Searching for the best lower bound from a fixed number of operators: 6 electrons in 5 orbitals of Cr(CO)₆

Cr(CO)₆, octahedral at the metal. Bond lengths in Å: C8–O9 1.15. We keep 6 electrons in 5 localized RHF/6-31G orbitals, and freeze the other 102. Filled in the mean field: 1 = πx(C8–O9), 2 = πz(C8–O9), 3 = dxy(Cr). Empty: 4 = πx*(C8–O9), 5 = πz*(C8–O9).

Let a_p and b_p remove an up and a down electron from orbital p, and E_pq = a_p†a_q + b_p†b_q. Then H = Σ h_pq E_pq + ½ Σ (pq|rs) (E_pq E_rs − δ_qr E_ps) is defined by these rounded integrals, with h_pq = h_qp and (pq|rs) = (qp|rs) = (rs|pq). Any others are set to zero. That can drop small repulsion integrals, apart from their mean field, which we add to h. With that and the rounding, this H is only a model of the active space. Energies are in millihartree.
h11 = −2817, h22 = −2819, h33 = −1661, h44 = −2127, h55 = −2151, h13 = 66, h14 = 248, h25 = 240, h34 = 158
(11|11) = 638, (11|22) = 583, (11|33) = 200, (11|44) = 495, (11|55) = 464, (22|22) = 638, (22|33) = 198, (22|44) = 464, (22|55) = 495, (33|33) = 459, (33|44) = 283, (33|55) = 273, (44|44) = 534, (44|55) = 491, (55|55) = 534
(12|12) = 27, (13|13) = 7, (14|14) = 135, (15|15) = 13, (24|24) = 13, (25|25) = 135, (34|34) = 47, (35|35) = 3, (45|45) = 21
(11|13) = −7, (11|14) = −123, (11|25) = −105, (11|34) = −65, (22|13) = −7, (22|14) = −105, (22|25) = −123, (22|34) = −59, (33|13) = 13, (33|14) = 46, (33|25) = 42, (33|34) = 69, (44|13) = −25, (44|14) = 21, (44|25) = 14, (44|34) = −63, (55|13) = −21, (55|14) = 14, (55|25) = 21, (55|34) = −54
(12|15) = −9, (12|24) = −9, (12|35) = −3, (12|45) = 16, (13|14) = −19, (13|25) = −15, (13|34) = 15, (14|25) = 110, (14|34) = −5, (15|23) = −2, (15|24) = 13, (15|35) = −2, (15|45) = 4, (23|24) = −2, (23|45) = −2, (24|35) = −2, (24|45) = 4, (25|34) = −2, (35|45) = −5

E₀ is the lowest energy of this finite-basis H for 6 electrons with total spin 0. ⟨H⟩ is linear in the moments γ_pq = ⟨E_pq⟩ and Γ(pq|rs) = ⟨E_pq E_rs⟩ − δ_qr γ_ps, the spin-free one- and two-electron reduced density matrices (RDMs). As H is real, we can take the state to be real, with γ_pq = γ_qp and Γ(pq|rs) = Γ(rs|pq) = Γ(qp|sr). Minimizing ⟨H⟩ over all values of the moments that meet a chosen set of necessary conditions is a semidefinite program, and gives a lower bound (the variational 2-RDM method, or bootstrap).

Our operators are the excitations E_pq, the triplet excitations M_pq = √6 b_p†a_q, the singlet pairs S_pq = b_q a_p + b_p a_q, the triplet pairs T_pq = √6 a_q a_p, the hole pairs S† and T†, and c_p = √2 a_p and c†. The square roots only clear fractions. Averaging a state over all directions of its spin leaves γ and Γ unchanged, so we always do so, for trial states too. Then γ and Γ determine the averages of our operators' products. Normal ordering gives
⟨E_pq†E_rs⟩ = δ_pr γ_qs + Γ(qp|rs)
⟨M_pq†M_rs⟩ = 3δ_pr γ_qs − Γ(qp|rs) − 2Γ(qs|rp)
⟨S_pq†S_rs⟩ = Γ(pr|qs) + Γ(ps|qr)
For holes, add 2δ_pq w_rs + 2δ_rs w_pq − δ_ps w_rq − δ_rq w_ps to each Γ(pq|rs), where w = δ − γ.

The N-representability conditions that we impose are:
- Sum rules, two for the number of electrons and one for the total spin: Σ γ_pp = 6, Σ_r Γ(pq|rr) = 5γ_pq and Σ_r Γ(pr|rq) = −γ_pq.
- Box bounds: 0 ≤ γ_pp ≤ 2, 0 ≤ Γ(pp|qq) ≤ 4, and any other γ is within ±1 and Γ within ±2.
- ⟨A†A⟩ ≥ 0 for each single operator A above.
- The square O†O has ⟨O†O⟩ ≥ 0 for every real combination O of the operators in a chosen basis, so that their moment matrix ⟨A†B⟩ is positive semidefinite. It has a block for each type of operator, and the constant 1 counts as type E. Complete blocks give the P (S, T), Q (S†, T†) and G (E, M) conditions.

This H is small enough to diagonalize, so we do that first. To make a trial state, we take the main kets of the exact lowest state, and optimize and round their amplitudes. This trial state, which we don't normalize, gives an upper bound. In its kets, pq creates the singlet pair a_p†b_q† + a_q†b_p†, and pp creates a_p†b_p†.
ψ = 100|11 22 33⟩ − 11|11 33 55⟩ − 11|22 33 44⟩ − 6|14 25 33⟩ − 4|11 22 44⟩ + 3|11 25 33⟩ + 3|14 22 33⟩ + 2|12 33 45⟩ + 2|14 33 55⟩ + 2|25 33 44⟩
Its energy is U ≈ −9064.959, and its correlation energy, counted from its first ket, is 62. The orbitals hold 1.95, 1.95, 2.00, 0.05 and 0.05 electrons. By the gap we mean U minus the lower bound, and by a gain or loss a rise or fall of the lower bound. We also solve with complete blocks beforehand, and use that bound and E₀ to judge our progress and decide when to stop.

We start with the operators that come nearest to annihilating ψ, those whose ⟨A†A⟩ in ψ is under 0.5 times its average over all states with this number and spin:
Block E: all but the constant, E11, E22, E33, E41, E42, E43, E51, E52 and E53
Block M: all but M41, M42, M43, M51, M52 and M53
Block S: all but S11, S12, S13, S22, S23 and S33
Block S†: all but S44†, S45† and S55†
Block T: all but T12, T13 and T23
Block T†: all but T45†
Block c: c4, c5
Block c†: c1†, c2†, c3†
The bound is then −10233.

We may add 14 operators, and want the smallest gap. We first choose them greedily. At each step we look for single operators or small groups that would rule out the current minimizer, and shortlist them, mainly by cheap estimates that use ψ. We try each candidate by solving again, and keep the one that raises the bound most per operator. Those that we show or work through are picked afterwards: the winner, and a sample that favours large gains and violations. Choices are made before rounding, and ties or very near ties are broken arbitrarily. Gains, losses and computed bounds follow from the rounded gaps, so a very small gain or loss shows as zero. Moments, matrix entries, weights and other diagnostics are each rounded from unrounded values, so they can disagree in the last digits, or show as zero when small. Numbers are computed in floating point unless they are called proved. Proved bounds are rounded outwards, and the windows between them come from the printed numbers, as do percentages. By the minimizer we mean the optimal moments, taken near their analytic centre if they aren't unique.

In tables, O combines the new operators, and perhaps some already in the basis, so that its square has a negative average at the minimizer.

Steps 1 to 4, showing only what we keep:
step | gap | add | O | ⟨O†O⟩ | in ψ | gain
1 | 1168 | E41 | E14 + E25 + E41 | −6.0 | 1.3 | 631
2 | 537 | M52 | M34 + M52 − 0.9 M25 | −18 | 4.7 | 288
3 | 248.7 | S44† | S33† + 0.6 S44† | −3.4 | 1.2 | 120.5
4 | 128.2 | E52 | E34 − 0.7 E52 | −1.9 | 1.0 | 54.4

The dual solution is a certificate: it writes ⟨H⟩ as the bound plus nonnegative terms, such as weighted squares. A term's slack is its value in ψ, so the slacks add up to the gap and show where the bound, or ψ, falls short. In a tight certificate, an operator's square can therefore have a large weight only if the operator nearly annihilates ψ. A certificate's split into squares isn't unique, so squares that we quote in different places can come from different splits.

Step 5. The gap is 73.8. We try 25 candidates, and show 11.
Terms with most slack, taking at most one from each block: 13(2 + Γ(15|15)) has 26; the square of E25 + 0.96 E14 + 0.34 E41 + 0.33 E55 + … with weight 144 has 10.
(a) The minimizer has Γ(35|35) = −2 (0.00 in ψ; coefficient 3 in ⟨H⟩, counting every term with this moment), γ33 = 1.98, γ55 = 0.11, Γ(33|55) = 0.19 and Γ(35|53) = −0.09. For O = M35 − 0.6 M53,
⟨O†O⟩ = [3γ55 − 2Γ(33|55) − Γ(35|53)] + 0.36[3γ33 − 2Γ(33|55) − Γ(35|53)] + 3.6Γ(35|35) = 0.04 + 2.03 − 7.20 = −5.13, against 2.1 in ψ.
Adding M53 would constrain Γ(15|35) and Γ(35|35), whose box-bound terms have slack 8 + 6 = 14. It gains 13.5.
(b) The minimizer has Γ(15|35) = 2 (0.00 in ψ; coefficient −4 in ⟨H⟩), γ11 = 1.90, Γ(11|55) = 0.16 and Γ(15|51) = −0.09. For O = M35 + 0.6 M51,
⟨O†O⟩ = [3γ55 − 2Γ(33|55) − Γ(35|53)] + 0.36[3γ11 − 2Γ(11|55) − Γ(15|51)] − 3.6Γ(15|35) = 0.04 + 1.97 − 7.20 = −5.19, against 2.1 in ψ.
Adding M51 would constrain Γ(15|15) and Γ(15|35), whose box-bound terms have slack 26 + 8 = 34. It gains 34.7.
(c) For O = E35 − 0.6 E51,
⟨O†O⟩ = [γ55 + Γ(35|53)] + 0.36[γ11 + Γ(15|51)] − 1.2Γ(15|35) = 0.02 + 0.65 − 2.40 = −1.73, against 0.69 in ψ.
Adding E51 would constrain Γ(15|15) and Γ(15|35), whose box-bound terms have slack 26 + 8 = 34. It gains 33.3.
Gains from other candidates: E11 → 13.8; E33 → 12.1; E51 and E53 → 39.1; M51 and M53 → 40.5; S11 → 25.7; S11 and S33 → 32.0; S33 → 6.1; S55† → 40.8.
We keep S55†, which puts a singlet pair into πz*(C8–O9). To see why S22† and S55† go together, note that S22†|11 33 55⟩ = S55†|11 22 33⟩. These kets have amplitudes −11 and 100 in ψ, so they cancel in S22† + 0.11 S55†. Its square averages to 0.0048 in ψ, against 0.049 for S22† alone. The new certificate has S55† in the square of S22† + 0.45 S14† + 0.33 S11† + 0.15 S55† + …, with weight 67, and its cross terms with S55† supply all of the coefficient 13 of Γ(15|15) in ⟨H⟩.

If a square averages to −v at the minimizer, forcing it up to zero should raise the bound by about kv²/2, where k is its stiffness. A new operator often gains more than that, since it allows other squares too. One extra solve gives the stiffness of every square: 1/k = gᵀ(∇²Φ)⁻¹g, where g is the gradient of that average with respect to the independent moments, and Φ = −μ Σ log det is the interior-point solver's barrier, summed over the blocks and scalar inequalities, at the central path's point with μ = gap/200. These estimates can be a poor guide, so we leave them out at steps where box bounds account for much of the gap.

Step 6. The gap is 33.0. We try 19 candidates, and show 8.
Terms with most slack: the square of E14 + 0.99 E25 + 0.34 E41 + 0.32 E52 + … with weight 139 has 9; the square of S14† + 0.7 S25† + 0.65 S33† + 0.55 S11† + … with weight 30 has 8; the square of M14 + 0.73 M11 − 0.55 M22 + 0.43 M25 + … with weight 25 has 8.
(a) The minimizer has Γ(11|22) = 3.66 (3.84 in ψ) and Γ(14|25) = −0.46 (−0.26 in ψ; coefficient 220 in ⟨H⟩). For A = S12† and B = S45†,
⟨A†A⟩ = 2 − γ11 − γ22 + Γ(11|22) + Γ(12|21) = 0.045
⟨A†B⟩ = Γ(14|25) + Γ(15|24) = −0.40, ⟨B†B⟩ = 2 − γ44 − γ55 + Γ(44|55) + Γ(45|54) = 1.86
So O = A + 0.2B has ⟨O†O⟩ = −0.041, against 0.022 in ψ.
Adding S45† would give the enlarged matrix the lowest eigenvalue −0.052, whose eigenvector's square has stiffness 650, which suggests a gain of 0.9. It gains 2.6.
(b) The minimizer has Γ(11|25) = 0.60 (0.09 in ψ; coefficient −210 in ⟨H⟩) and Γ(14|25) = −0.46 (−0.26 in ψ; coefficient 220 in ⟨H⟩). For A = E25, B = E11, C = E41 and D = E52,
⟨A†A⟩ = γ55 + Γ(25|52) = 0.15
⟨A†B⟩ = Γ(11|25) = 0.60, ⟨B†B⟩ = γ11 + Γ(11|11) = 3.74
⟨A†C⟩ = Γ(14|25) = −0.46, ⟨B†C⟩ = Γ(11|14) = 0.30, ⟨C†C⟩ = γ11 + Γ(14|41) = 1.95
⟨A†D⟩ = Γ(25|25) = −0.26, ⟨B†D⟩ = Γ(11|25) = 0.60, ⟨C†D⟩ = Γ(14|52) = 0.13, ⟨D†D⟩ = γ22 + Γ(25|52) = 1.95
So O = A − 0.2B + 0.2C + 0.2D has ⟨O†O⟩ = −0.13, against 0.15 in ψ.
Adding E11 would give eigenvalue −0.25 and stiffness 230, so we expect 7.2. It gains 14.8.
(c) The minimizer has Γ(22|44) = 0.155 (0.08 in ψ), Γ(14|25) = −0.463 (−0.26 in ψ; coefficient 220 in ⟨H⟩), γ11 = 1.90, γ44 = 0.105, Γ(11|55) = 0.15, Γ(15|24) = 0.06, Γ(15|51) = −0.09 and Γ(24|42) = −0.093. For O = M24 − 0.16 M51,
⟨O†O⟩ = [3γ44 − 2Γ(22|44) − Γ(24|42)] + 0.0256[3γ11 − 2Γ(11|55) − Γ(15|51)] + 0.32[2Γ(14|25) + Γ(15|24)] = 0.098 + 0.141 − 0.277 = −0.038, against 0.045 in ψ.
Adding M51 would give eigenvalue −0.044 and stiffness 300, so we expect 0.3. It gains 1.0.
Gains from other candidates: the constant → 14.2; E22 → 14.7; M41 → 2.2; S12 → 0.6; S33 → 0.1.
We keep E11, which counts the electrons in πx(C8–O9).

Step 7. The gap is 18.20. We try 20 candidates, and show 9.
Slack in each block or other part of the certificate, leaving out any that rounds to zero: E 5.3, M 6.0, S 0.3, S† 3.9, T† 2.7.
(a) The minimizer has Γ(15|24) = −0.23 (0.07 in ψ; coefficient 26 in ⟨H⟩), Γ(24|42) = −0.074 (−0.045 in ψ; coefficient 13 in ⟨H⟩), γ11 = 1.93, γ44 = 0.085 and Γ(15|51) = −0.07. For O = E24 + 0.1 E51,
⟨O†O⟩ = [γ44 + Γ(24|42)] + 0.01[γ11 + Γ(15|51)] + 0.2Γ(15|24) = 0.0110 + 0.0186 − 0.0460 = −0.0164, against 0.038 in ψ.
Adding E51 would give eigenvalue −0.032 and stiffness 1400, so we expect 0.72. It gains 1.29.
(b) The minimizer has Γ(15|24) = −0.23 (0.07 in ψ; coefficient 26 in ⟨H⟩). For A = M14, B = M25, C = M41 and D = M52,
⟨A†A⟩ = 3γ44 − 2Γ(11|44) − Γ(14|41) = 0.14
⟨A†B⟩ = −2Γ(12|54) − Γ(14|52) = 0.07, ⟨B†B⟩ = 3γ55 − 2Γ(22|55) − Γ(25|52) = 0.10
⟨A†C⟩ = −3Γ(14|14) = 0.76, ⟨B†C⟩ = −Γ(14|25) − 2Γ(15|24) = 0.82, ⟨C†C⟩ = 3γ11 − 2Γ(11|44) − Γ(14|41) = 5.67
⟨A†D⟩ = −Γ(14|25) − 2Γ(15|24) = 0.82, ⟨B†D⟩ = −3Γ(25|25) = 0.59, ⟨C†D⟩ = −2Γ(12|54) − Γ(14|52) = 0.07, ⟨D†D⟩ = 3γ22 − 2Γ(22|55) − Γ(25|52) = 5.66
So O = A + B − 0.3C − 0.2D has ⟨O†O⟩ = −0.39, against 0.22 in ψ.
Adding M41 would give eigenvalue −0.20 and stiffness 270, so we expect 5.4. It gains 5.74.
(c) The minimizer has Γ(15|24) = −0.23 (0.07 in ψ; coefficient 26 in ⟨H⟩) and Γ(11|22) = 3.74 (3.84 in ψ). For A = S12† and B = S45†,
⟨A†A⟩ = 2 − γ11 − γ22 + Γ(11|22) + Γ(12|21) = 0.01
⟨A†B⟩ = Γ(14|25) + Γ(15|24) = −0.59, ⟨B†B⟩ = 2 − γ44 − γ55 + Γ(44|55) + Γ(45|54) = 1.92
So O = A + 0.3B has ⟨O†O⟩ = −0.17, against 0.081 in ψ.
Adding S45† would give eigenvalue −0.16 and stiffness 540, so we expect 6.9. It gains 9.69.
Gains from other candidates: the constant → 3.06; E33 → 4.07; M42 → 3.63; M43 → 0.50; S12 → 2.62; S22 → 0.45.
We keep S45†, which puts a singlet pair into πx*(C8–O9) and πz*(C8–O9). Note that S12†|14 25 33⟩ = S45†|11 22 33⟩ and S12†|12 33 45⟩ = −2 S45†|11 22 33⟩. In ψ, |14 25 33⟩, |12 33 45⟩ and |11 22 33⟩ have amplitudes −6, 2 and 100, so they cancel in S12† + 0.1 S45†. Its square averages to 0.0022 in ψ, against 0.021 for S12† alone. The new certificate has S45† in the square of S12† − 0.26 S24† − 0.24 S15† + 0.09 S45† − 0.08 S23† + …, with weight 164, and its cross terms with S45† supply −2.1 of the coefficient −4 of Γ(24|35) in ⟨H⟩.

Step 8. The gap is 8.51. We try 20 candidates, and show 10.
add | lowest eigenvector of the enlarged matrix | eigenvalue −v | eigenvector's square in ψ | k | kv²/2 | gain
E33 | 0.7 E25 − 0.4 E11 + 0.4 E33 + 0.4 E14 + … | −0.020 | 0.0062 | 6100 | 1.2 | 2.85
E43 | 0.6 E34 + 0.6 E25 − 0.4 E14 + 0.08 E43 + … | −0.0085 | 0.010 | 2800 | 0.10 | 0.22
E51 | 0.9 E24 − 0.4 E15 + 0.2 E21 − 0.07 E51 + … | −0.0077 | 0.0043 | 5800 | 0.17 | 0.34
M41 | 0.8 M14 − 0.5 M25 − 0.3 M44 − 0.08 M41 + … | −0.012 | 0.0037 | 680 | 0.05 | 0.11
M43 | 0.8 M34 − 0.4 M25 − 0.3 M31 − 0.07 M43 + … | −0.023 | 0.015 | 930 | 0.25 | 0.30
S11 | 0.8 S44 + 0.3 S14 + 0.3 S55 + 0.09 S11 + … | −0.018 | 0.014 | 900 | 0.15 | 0.19
S11, S22 | 0.7 S44 + 0.6 S55 + 0.3 S14 + 0.2 S25 + … | −0.036 | 0.010 | 610 | 0.40 | 0.41
S11, S22, S33 | 0.8 S44 + 0.5 S55 + 0.2 S14 + 0.2 S25 + … | −0.052 | 0.012 | 570 | 0.77 | 0.74
S11, S33 | 0.9 S44 + 0.3 S55 + 0.3 S14 + 0.2 S25 + … | −0.037 | 0.013 | 760 | 0.52 | 0.55
T45† | T12† − 0.2 T15† − 0.2 T23† + 0.07 T45† + … | −0.028 | 0.0043 | 2800 | 1.1 | 1.45
We keep E33, which counts the electrons in dxy(Cr). Note that E11|11 22 33⟩ = E33|11 22 33⟩. So this ket of ψ is annihilated by E11 − E33. Its square averages to 0.077 in ψ, against 3.9 for E11 alone. The new certificate has E33 in the square of E25 + 0.86 E14 − 0.32 E11 + 0.26 E33 + …, with weight 198.

Step 9. The gap is 5.66. We try 19 candidates, and show 8.
Slack by part: E 3.1, M 0.8, S† 1.4, T† 0.4.
Terms with most slack: the square of E14 + 0.88 E25 − 0.31 E11 − 0.27 E31 + … with weight 200 has 2.3; the square of S33† + 0.86 S11† + 0.73 S22† + 0.37 S34† + … with weight 54 has 0.9.
add | eigenvector | −v | in ψ | k | kv²/2 | gain
1 | 0.6 E14 + 0.3 E44 + 0.2 E25 − 0.6 + … | −0.0030 | 0.0030 | 130000 | 0.59 | 1.15
E22 | 0.7 E14 − 0.4 E22 + 0.4 E44 − 0.3 E55 + … | −0.011 | 0.0030 | 6700 | 0.41 | 1.15
E42, E51 | 0.7 E15 − 0.6 E24 − 0.2 E45 − 0.1 E21 + … | −0.012 | 0.0054 | 4000 | 0.29 | 0.57
E51 | 0.8 E24 − 0.5 E15 + 0.3 E45 − 0.06 E51 + … | −0.0057 | 0.0034 | 11000 | 0.18 | 0.25
E53 | 0.7 E24 + 0.5 E15 + 0.3 E21 − 0.021 E53 + … | −0.00081 | 0.0042 | 33000 | 0.01 | 0.04
S11 | 0.9 S44 + 0.3 S55 + 0.3 S14 + 0.1 S11 + … | −0.030 | 0.011 | 1400 | 0.63 | 0.58
S11, S22 | 0.8 S44 + 0.6 S55 + 0.2 S14 + 0.2 S25 + … | −0.048 | 0.0085 | 760 | 0.88 | 0.79
T45† | 0.9 T12† − 0.3 T23† + 0.2 T24† + 0.07 T45† + … | −0.013 | 0.0020 | 2000 | 0.17 | 0.25
We keep the constant.

With 9 operators added, the bound is −9069.47 and the gap is 4.51. We stop here, because the gap is already small enough. From now on we allow only 9 operators, instead of 14.

Later choices can make earlier ones redundant, so we next try swaps. We take out each of the added operators in turn, try up to 20 likely others in its place, and list the best of them. For up to seven rounds we make the best swap, unless it gains very little. After the first round, a table may show only the best swap and a random sample of the others.

Swap 1. The gap is 4.51.
take out | gap without it | put in | gap then
1 | 5.66 | E22 | 4.51
E11 | 4.54 | S11 | 4.25
E33 | 7.14 | E22 | 4.51
E41 | 57.3 | T45† | 47.5
E52 | 55.7 | T45† | 47.8
M52 | 4.92 | S22 | 4.38
S44† | 131.4 | M43 | 41.9
S45† | 11.69 | M41 | 6.85
S55† | 45.9 | E51 | 12.94
Without E11, the minimizer has Γ(45|45) = −0.010 (0.000 in ψ; coefficient 21 in ⟨H⟩) and Γ(24|54) = −0.006 (0.000 in ψ; coefficient 8 in ⟨H⟩). For A = S44, B = S55, C = S25 and D = S11,
⟨A†A⟩ = 2Γ(44|44) = 0.055
⟨A†B⟩ = 2Γ(45|45) = −0.021, ⟨B†B⟩ = 2Γ(55|55) = 0.062
⟨A†C⟩ = 2Γ(24|54) = −0.011, ⟨B†C⟩ = 2Γ(25|55) = −0.029, ⟨C†C⟩ = Γ(22|55) + Γ(25|52) = 0.05
⟨A†D⟩ = 2Γ(14|14) = −0.447, ⟨B†D⟩ = 2Γ(15|15) = −0.08, ⟨C†D⟩ = 2Γ(12|15) = 0.00, ⟨D†D⟩ = 2Γ(11|11) = 3.85
So O = A + 0.5B + 0.4C + 0.1D has ⟨O†O⟩ = −0.022, against 0.021 in ψ.
We swap E11 for S11.

Swap 2. The gap is 4.25.
take out | gap without it | put in | gap then
E33 | 8.85 | E11 | 6.79
E52 | 55.8 | T45† | 47.7
M52 | 4.62 | S22 | 4.04
S11 | 4.54 | S22 | 4.25
S45† | 11.32 | M41 | 6.39
Without M52, the minimizer has Γ(25|25) = −0.235 (−0.207 in ψ; coefficient 135 in ⟨H⟩), Γ(55|55) = 0.0208 (0.025 in ψ) and Γ(22|22) = 1.93. For O = S55 + 0.1 S22,
⟨O†O⟩ = 2Γ(55|55) + 0.02Γ(22|22) + 0.4Γ(25|25) = 0.0416 + 0.0386 − 0.0940 = −0.0138, against 0.0049 in ψ.
We swap M52 for S22.

Swap 3. The gap is 4.04.
Slack by part: E 2.43, M 0.52, S 0.11, S† 0.54, T† 0.44.
Terms with most slack: the square of E25 + E14 + 0.6 E33 − 1.32 + … with weight 181 has 1.9; the square of S33† + 0.32 S34† + 0.3 S11† − 0.26 S13† + … with weight 147 has 0.39.
take out | gap without it | put in | gap then
1 | 9.86 | E22 | 4.97
E33 | 8.73 | E11 | 6.75
E41 | 57.3 | T45† | 47.4
E52 | 57.7 | T45† | 47.7
S11 | 4.40 | E42 | 4.15
S22 | 4.62 | M52 | 4.25
S44† | 99.7 | S33 | 12.08
S45† | 68.8 | M42 | 8.82
S55† | 22.54 | E53 | 8.87
These swaps would gain very little, if anything, so we stop.

A greedy search favours the blocks that it has already opened. So for each block that lacks more than 5 operators at the start, we also try filling it first, and using the others only once it stops gaining. In both stages we undo any last steps that gain little per operator. These are the operators picked, with the gap after each:
Block E first: E41 → 537; E52 → 271.2; E51 → 182.3; E43 → 100.7; E42 → 66.1; E11 → 60.1; E33 → 43.5; E53 → 38.0; the constant → 36.3.
Block M first: M41 → 821; M52 → 569; M51 → 304; M43 → 224.5; M42 → 156.8; M53 → 151.1; E41 → 77.1; E52 → 33.9; E11 → 22.21.
Block S first: S11 → 899; S22 → 644; S12 → 546; S33 → 450; S13 → 422; S23 → 406; E52 → 94.9; E41 → 40.9; E11 → 30.0.
We also try a beam search, with a tighter shortlist. It extends each basis by only its most promising candidates, and keeps the best four such bases of each size, counting those with equal gaps as one. It picks these, with the gap after each: E52 → 552; S44† → 190.5; S45† → 116.9; S55† → 71.9; E41 → 30.9; the constant → 9.24; E33 → 4.97; S11 and S22 → 4.04.

We can also work downwards, by completing blocks and then repeatedly dropping the new operators that the certificate needs least, until few enough are left:
blocks completed | new operators | gap with them all | left after pruning | gap
all | 34 | 2.845 | 1, E11, E22, E41, E52, S44†, S45†, S55†, T45† | 4.63
We also try completing block E, but even that doesn't beat the greedy choice, so we don't prune it.

The best choice that we kept is the constant, E33, E41, E52, S11, S22, S44†, S45† and S55†, with a gap of 4.04 against the greedy 4.51. It has 7 operators in common with the greedy choice.

Completing every block, which gives all of P, Q and G, would leave a gap of 2.845. Adding the T1 and T2 conditions as well, ⟨O†O + OO†⟩ ≥ 0 for every cubic O, would leave 1.093.

The sum-of-squares certificate for the conditions that we chose, rounded to rational numbers and verified in exact arithmetic, proves E₀ ≥ −9069.00. These are some of its main squares:
weight | operator | slack
250 | E25 + 0.45 E14 + 0.43 E33 − 0.96 + … | 1.40
193 | E14 − 0.31 E31 + 0.3 E33 − 0.66 + … | 0.60
138 | S12† − 0.19 S24† − 0.17 S15† + 0.13 S35† + … | 0.02
92 | S11† − 0.35 S14† + 0.28 S34† + 0.14 S22† + … | 0.05
82 | S22† − 0.31 S25† + 0.11 S55† − 0.05 S13† + … | 0.07
65 | M11 + 0.99 M44 + 0.82 M22 + 0.82 M55 + … | 0.13
Since E25 puts an electron into the nearly full πz(C8–O9), it nearly annihilates ψ, and its square averages to only 0.067 there.

With the trial state, we have proved −9069.00 ≤ E₀ ≤ −9064.95, a window of 4.05, or 6.5% of ψ's correlation energy. Our earlier diagonalization gave E₀ ≈ −9065.94, so the lower bound is off by 3.06 and the upper by 0.99.